Temple and Schur bounds for Fe₃V as a sulfide-bridged cubane

Sites 1, 3 are Fe³⁺ (s = 5/2); site 2 is V³⁺ (s = 1); site 4 is Fe²⁺ (s = 2). H = Σ J Sᵢ·Sⱼ over 6 bonds (model values, cm⁻¹):
J = 300 on 1–2, 2–3
J = 250 on 3–4
J = 220 on 1–4
J = 200 on 1–3
J = 100 on 2–4
Bound E(S), the lowest energy of total spin S, and find the ground state's spin.

Bounds are rounded outwards (lower ones down, upper ones up), and the squared elements w and the terms of Schur's sum are rounded up. Errors and differences come from the printed numbers.

With S(…) summing spins, H is H₀ = 200 S₁·S₃ + 300 S(1,3)·S₂ + 220 S(1,2,3)·S₄ plus V = −120 S₂·S₄ + 30 S₃·S₄. If S(1,3) and S(1,2,3) have spins a and b, H₀ has Kambe's levels ε = −50 a(a+1) + 40 b(b+1) + 110 S(S+1) − 2710. Piece by piece,
  −120 S₂·S₄ ≥ −120×1×2 = −240
  30 S₃·S₄ ≥ −30×2×(5/2 + 1) = −210
So V ≥ −240 − 210 = −450.

By Weyl, a sector's nth level is at least its nth ε − 450; ρ is this bound for n = 2. Its first Kambe state has ⟨H⟩ = η ≥ E, where each bond of V adds J × projection factors × the dot product of the groups it joins. V's squared elements w to other states follow from 6j symbols, and only nonzero ones are listed. Temple gives E ≥ η − Σw/(ρ − η) if η < ρ. The Schur complement gives E ≥ L if L < ρ and Σ w/(ε − 450 − L) ≤ η − L.

S = 0, 3 multiplets: (a, b) = (3, 2) at ε = −3070, (2, 2) at −2770, (1, 2) at −2570.
  η = −3070 − 120×(−1/3)×(−6) + 30×(2/3)×(−6) = −3430, and ρ = −3220.
  To (2, 2) at −2770: w = 30²×27/10 = 2430
  Temple: E ≥ −3430 − 2430/210 ≥ −3441.58.
  Schur: L = −3441 works, as 2430/221 ≤ 10.996 ≤ 11.

S = 1, 9 multiplets: (a, b) = (4, 3) at ε = −3010, (3, 2) at −2850, (2, 1) at −2710, (3, 3) at −2610, …
  η = −3010 − 120×(−1/4)×(−8) + 30×(5/8)×(−8) = −3400, and ρ = −3300.
  To (3, 2) at −2850: w = 30²×40/21 < 1714.3
  To (3, 3) at −2610: w = 30²×20/21 < 857.15
  Temple: E ≥ −3400 − 2571.45/100 ≥ −3425.72.
  Schur: L = −3417.05 works, as 1714.3/117.05 + 857.15/357.05 ≤ 14.6459 + 2.4007 = 17.0466 ≤ 17.05.

Diagonalization certifies −3433.448 ≤ E(0) ≤ −3433.447. Errors from that upper end, relative to η − E ≈ −3430 + 3433.447 = 3.447, with Schur and Ritz keeping the lowest Kambe states exactly:
  Weyl: ≥ −3520 (2511%)
  Temple: ≥ −3441.58 (236%)
  1 state: ≥ −3441 (219%), ≤ −3430 (100%)
  2 states: ≥ −3433.482 (1.0%), ≤ −3433.430 (0.49%)
Second-order perturbation theory, −3430 − 2430/300 ≈ −3438.10, is too low by 135% of η − E.

For other spins Weyl gives E(2) ≥ −3200 from (5, 4), E(3) ≥ −2540 from (5, 4), E(4) ≥ −1660 from (5, 4), and no less for the rest. So S = 0 is lowest, by between −3417.05 + 3433.447 = 16.397 and −3400 + 3433.448 = 33.448 cm⁻¹.